Two-electron density-matrix bounds for hydrazoic acid (HNNN), (10e, 10o)

The model geometry is planar Cs, with these bond lengths in Å: N1–N2 1.23; N2–N3 1.13; N1–H 0.99. Angles: N1–N2–N3 180°, H–N1–N2 116°. H is the Coulomb Hamiltonian of 10 electrons in the 10 natural orbitals of a ¹A′ CASSCF/cc-pVDZ solution, with 6 inner orbitals (5 a′, 1 a″) kept full. This finite model is defined by its integrals in double precision, and its lower bounds say nothing about the continuum.

Orbitals (Cs labels; main atomic weights):
1 (a′): σ(N–N); N2 2s 44%, N1 2p 36%
2 (a′): σ(N1–H); N1 2p 56%, H 1s 29%
3 (a′): σ(N–N); N2 2p 43%, N3 2p 40%
4 (a″): π(N2–N3); N3 2p 60%, N2 2p 31%
5 (a′): in-plane π(N2–N3); N3 2p 50%, N2 2p 43%
6 (a′): in-plane π*(N2–N3); N3 2p 49%, N2 2p 41%
7 (a″): π*(N–N); N2 2p 42%, N3 2p 39%
8 (a′): σ*(N–N); N2 2s 41%, N3 2p 25%, N1 2p 13%
9 (a′): σ*(N1–H); H 1s 49%, N1 2p 20%
10 (a′): σ*(N–N); N1 2p 35%, N2 2p 34%

The determinant Φ with occupations |2222200000⟩ lies at −163.8476 hartree. E is H's lowest singlet eigenvalue, in millihartree (mEh) from there, and −E will be called the correlation energy. How closely does each positivity condition bound E, and what does it forbid?

Energy bounds are rounded outwards (lower ones down, upper ones up). The gaps and percentages that follow come from the printed numbers, and are rounded down where marked ≥.

⟨H⟩ is linear in the one- and two-electron density matrices (the moments), so its minimum under conditions that every state obeys is a lower bound, here certified in interval arithmetic. The minimizing moments are called the optimum. With annihilators a, occupations n = a†a and their total N, ⟨B†B⟩ ≥ 0 for any linear combination B of monomials aa (D), a†a† (Q) or a†a (G). For aaa (T1) or a†aa (T2), the three-electron terms cancel in ⟨B†B + BB†⟩ ≥ 0. The moments are spin-invariant, and obey the sum rules ⟨X(N − 10)⟩ = ⟨XS_z⟩ = 0 for X = 1 or a†a. So the 10 electrons form 15 singlet and 30 triplet pairs, as do the 10 holes. The 1,526 distinct moments fill blocks of these sizes.
operators | A′ | A″
D, Q, spin 0 | 39 | 16
D, Q, spin 1 | 29 | 16
G, spin 0 | 68 | 32
G, spin 1 | 68 | 32
T1, spin 1/2 | 200 | 130
T1, spin 3/2 | 64 | 56
T2, spin 1/2 | 608 | 392
T2, spin 3/2 | 264 | 186

H couples Φ by V = 265 mEh to a function with occupations |2221111000⟩ that lies Δ = 1284 above it, so those two alone reach about Δ/2 − √(V² + Δ²/4) = −53. Full CI (9,996 ¹A′ functions) gives a state Ψ with the leading weights |2222200000⟩ 0.915, |2221111000⟩ 0.018, |2222020000⟩ 0.016, |2220202000⟩ 0.013, |2022200020⟩ 0.0048, |2211201100⟩ 0.0042 and occupations 1.985, 1.981, 1.978, 1.943, 1.936, 0.067, 0.057, 0.024, 0.017, 0.012. Ψ proves E ≤ −179.362 and is numerically exact, so a lower bound's gap to that is its own slack. Among cheaper upper bounds, CISD (207 functions) gives −165.2, CISDT (1,091 functions) gives −166.2 and CISDTQ (3,425 functions) gives −178.87.

In the ladder, Pauli caps each spin orbital at one electron. An eigenvalue is the least value of a condition's mean square over B with coefficients of norm 1, and the last column has those below −10⁻⁵ of the next two conditions, at each optimum.
conditions | E ≥ | gap | gap over −E | seconds | eigenvalues
D | −9115 | 8935.638 | 4982% | 1.2 | Q −4.0, G −20
D+Pauli | −6324 | 6144.638 | 3426% | 1.3 | Q −1.0, G −7.9
DQ | −1838 | 1658.638 | 925% | 1.2 | G −4.0, T1 −0.50
DG | −210.8 | 31.438 | 18% | 1.6 | Q −0.046, T1 −0.046
DQG | −202.5 | 23.138 | 13% | 1.7 | T1 −0.0081, T2 −0.012
DQG+T1 | −188.84 | 9.478 | 5.3% | 3.7 | T2 −0.0036
DQG+T2 | −180.553 | 1.191 | 0.66% | 40 | T1 −0.00007
DQG+T1+T2 | −180.535 | 1.173 | 0.65% | 48 | –

D alone lets orbital 3 [σ(N–N)] hold 4.51 electrons, and Pauli closes 31% of the D gap.

The D+Pauli optimum violates Q, for example on orbitals 1, 3 [σ(N–N)]. For B = a†₁↑a†₃↑, B†B = (1−n₁↑)(1−n₃↑) = 1 − n₁↑ − n₃↑ + n₁↑n₃↑ has the rounded mean 0.000 in Ψ, but −0.983 in that optimum. In all, Q closes 73% of the D+Pauli gap. Imposing this inequality alone gives E ≥ −6257, or 1.5% of the gain from Q. All of Q on these 2 orbitals gives E ≥ −5653, or 15% of that gain.

The DQ optimum violates G, for example on orbitals 1 [σ(N–N)], 4 [π(N2–N3)] and 10 [σ*(N–N)]. Take B₁ = a†₄↑a₁↓ and B₂ = a†₄↑a₁₀↓.
rounded mean of | Ψ | DQ
B₁†B₁ = n₁↓(1−n₄↑) = n₁↓ − n₁↓n₄↑ | 0.028 | −0.027
B₂†B₂ = (1−n₄↑)n₁₀↓ = n₁₀↓ − n₄↑n₁₀↓ | 0.000 | −0.149
B₁†B₂ = (1 − n₄↑)a†₁↓a₁₀↓ | 0.000 | 0.583
The last column's −0.149 for B₂ is already impossible, and the cross term makes it worse. For B = B₁ − B₂, ⟨B†B⟩ = −0.027 − 0.149 − 2×0.583 = −1.342, against 0.028 in Ψ. In all, G closes 99% of the DQ gap. Imposing this 2×2 block alone gives E ≥ −1825, or 0.8% of the gain from G. All of G on these 3 orbitals gives E ≥ −1822, or 1.0% of that gain.

The DG optimum violates Q, for example on orbitals 1 [σ(N–N)], 4 [π(N2–N3)] and 7 [π*(N–N)]. Take B₁ = a†₇↑a†₇↓, B₂ = a†₄↑a†₄↓ and B₃ = a†₁↑a†₁↓.
rounded mean of | Ψ | DG
B₁†B₁ = (1−n₇↑)(1−n₇↓) = 1 − n₇↑ − n₇↓ + n₇↑n₇↓ | 0.958 | 0.957
B₂†B₂ = (1−n₄↑)(1−n₄↓) = 1 − n₄↑ − n₄↓ + n₄↑n₄↓ | 0.015 | 0.014
B₃†B₃ = (1−n₁↑)(1−n₁↓) = 1 − n₁↑ − n₁↓ + n₁↑n₁↓ | 0.003 | 0.007
B₁†B₂ = a₇↓a₇↑a†₄↑a†₄↓ = a†₄↑a†₄↓a₇↓a₇↑ | −0.117 | −0.135
B₁†B₃ = a₇↓a₇↑a†₁↑a†₁↓ = a†₁↑a†₁↓a₇↓a₇↑ | −0.015 | −0.079
B₂†B₃ = a₄↓a₄↑a†₁↑a†₁↓ = a†₁↑a†₁↓a₄↓a₄↑ | 0.002 | −0.002
For B = B₁ + 3B₂ + 3B₃, the last column gives ⟨B†B⟩ = 0.957 + 9×0.014 + 9×0.007 − 6×0.135 − 6×0.079 − 18×0.002 = −0.174, against 0.364 in Ψ. In all, Q closes 26% of the DG gap. Imposing this 3×3 block alone gives E ≥ −210.3, or 6.0% of the gain from Q. All of Q on these 3 orbitals gives E ≥ −210.2, or 7.2% of that gain.

The DQG optimum violates T1, for example on orbitals 1, 3 [σ(N–N)], 7 [π*(N–N)] and 8, 10 [σ*(N–N)]. Take B₁ = a₈↑a₇↓a₃↑ and B₂ = a₁₀↑a₇↓a₁↑ (braces are anticommutators).
rounded mean of | Ψ | DQG
{B₁†, B₁} = n₃↑n₇↓n₈↑ + (1−n₃↑)(1−n₇↓)(1−n₈↑) = 1 − n₃↑ − n₇↓ − n₈↑ + n₃↑n₇↓ + n₃↑n₈↑ + n₇↓n₈↑ | 0.0047 | 0.0055
{B₂†, B₂} = n₁↑n₇↓n₁₀↑ + (1−n₁↑)(1−n₇↓)(1−n₁₀↑) | 0.0047 | 0.0002
{B₁†, B₂} = [n₇↓ + (1−n₇↓)]a†₃↑a†₈↑a₁₀↑a₁↑ = a†₃↑a†₈↑a₁₀↑a₁↑ | −0.0030 | −0.0035
In the last column the cross term's size exceeds the Cauchy–Schwarz limit √(0.0055×0.0002) = 0.0010. For B = B₁ + 2B₂, ⟨B†B + BB†⟩ = 0.0055 + 4×0.0002 − 4×0.0035 = −0.0077, against 0.0115 in Ψ. In all, T1 closes 59% of the DQG gap. Imposing this 2×2 block alone gains next to nothing. All of T1 on these 5 orbitals gives E ≥ −202.0, or 3.7% of the gain from T1.

The DQG optimum violates T2, for example on orbitals 1 [σ(N–N)], 5 [in-plane π(N2–N3)], 6 [in-plane π*(N2–N3)] and 8 [σ*(N–N)]. Take B₁ = a†₅↓a₆↑a₁↑ and B₂ = a†₁↓a₈↑a₁↑.
rounded mean of | Ψ | DQG
{B₁†, B₁} = n₁↑(1−n₅↓)n₆↑ + (1−n₁↑)n₅↓(1−n₆↑) = n₅↓ − n₁↑n₅↓ + n₁↑n₆↑ − n₅↓n₆↑ | 0.0237 | 0.0235
{B₂†, B₂} = n₁↑(1−n₁↓)n₈↑ + (1−n₁↑)n₁↓(1−n₈↑) | 0.0028 | 0.0002
{B₁†, B₂} = −[n₁↑ + (1−n₁↑)]a†₁↓a†₆↑a₈↑a₅↓ = −a†₁↓a†₆↑a₈↑a₅↓ | 0.0039 | 0.0063
In the last column the cross term's size exceeds the Cauchy–Schwarz limit √(0.0235×0.0002) = 0.0022. For B = B₁ − 3B₂, ⟨B†B + BB†⟩ = 0.0235 + 9×0.0002 − 6×0.0063 = −0.0125, against 0.0255 in Ψ. In all, T2 closes 95% of the DQG gap. Imposing this 2×2 block alone gains next to nothing. All of T2 on these 4 orbitals gives E ≥ −202.3, or 0.9% of the gain from T2.

T2 closes 88% of the DQG+T1 gap. Its eigenvalue −0.0036 at that optimum belongs to B = 0.50 n₆↑a₅↑ + 0.27 a†₆↓a₆↑a₅↓ + 0.24 n₆↓a₅↑ − 0.23 a†₇↑a₆↑a₄↑ − 0.19 n₅↓a₅↑ + …

The optima's moments, here and above, are uncertified. In this selection, n with no arrow counts both spins, and S is an orbital's spin.
rounded mean of | Ψ | DQG+T1+T2 | DQG+T1 | DQG | DQ
n₁ | 1.985 | 1.985 | 1.984 | 1.978 | 1.000
n₂ | 1.981 | 1.981 | 1.978 | 1.977 | 1.000
n₃ | 1.978 | 1.978 | 1.976 | 1.976 | 1.000
n₄ | 1.943 | 1.941 | 1.937 | 1.934 | 1.000
n₅ | 1.936 | 1.934 | 1.930 | 1.926 | 1.000
n₆ | 0.067 | 0.068 | 0.073 | 0.076 | 1.000
n₇ | 0.057 | 0.059 | 0.064 | 0.067 | 1.000
n₈ | 0.024 | 0.025 | 0.027 | 0.028 | 1.000
n₉ | 0.017 | 0.017 | 0.019 | 0.022 | 1.000
n₁₀ | 0.012 | 0.012 | 0.013 | 0.017 | 1.000
a†₆↑a†₆↓a₅↓a₅↑ | −0.127 | −0.128 | −0.131 | −0.134 | 0.059
a†₇↑a†₇↓a₄↓a₄↑ | −0.117 | −0.119 | −0.121 | −0.120 | −0.019
a†₉↑a†₉↓a₂↓a₂↑ | −0.071 | −0.071 | −0.073 | −0.078 | 0.128
S₄·S₇ | −0.016 | −0.016 | −0.018 | −0.017 | 0.082
S₅·S₆ | −0.016 | −0.015 | −0.016 | −0.016 | −0.103

So −180.535 ≤ E ≤ −179.362. CISD provably holds at least 165.2/202.5 ≥ 81.5% of the correlation energy by DQG, and 165.2/180.535 ≥ 91.5% by DQG+T1+T2.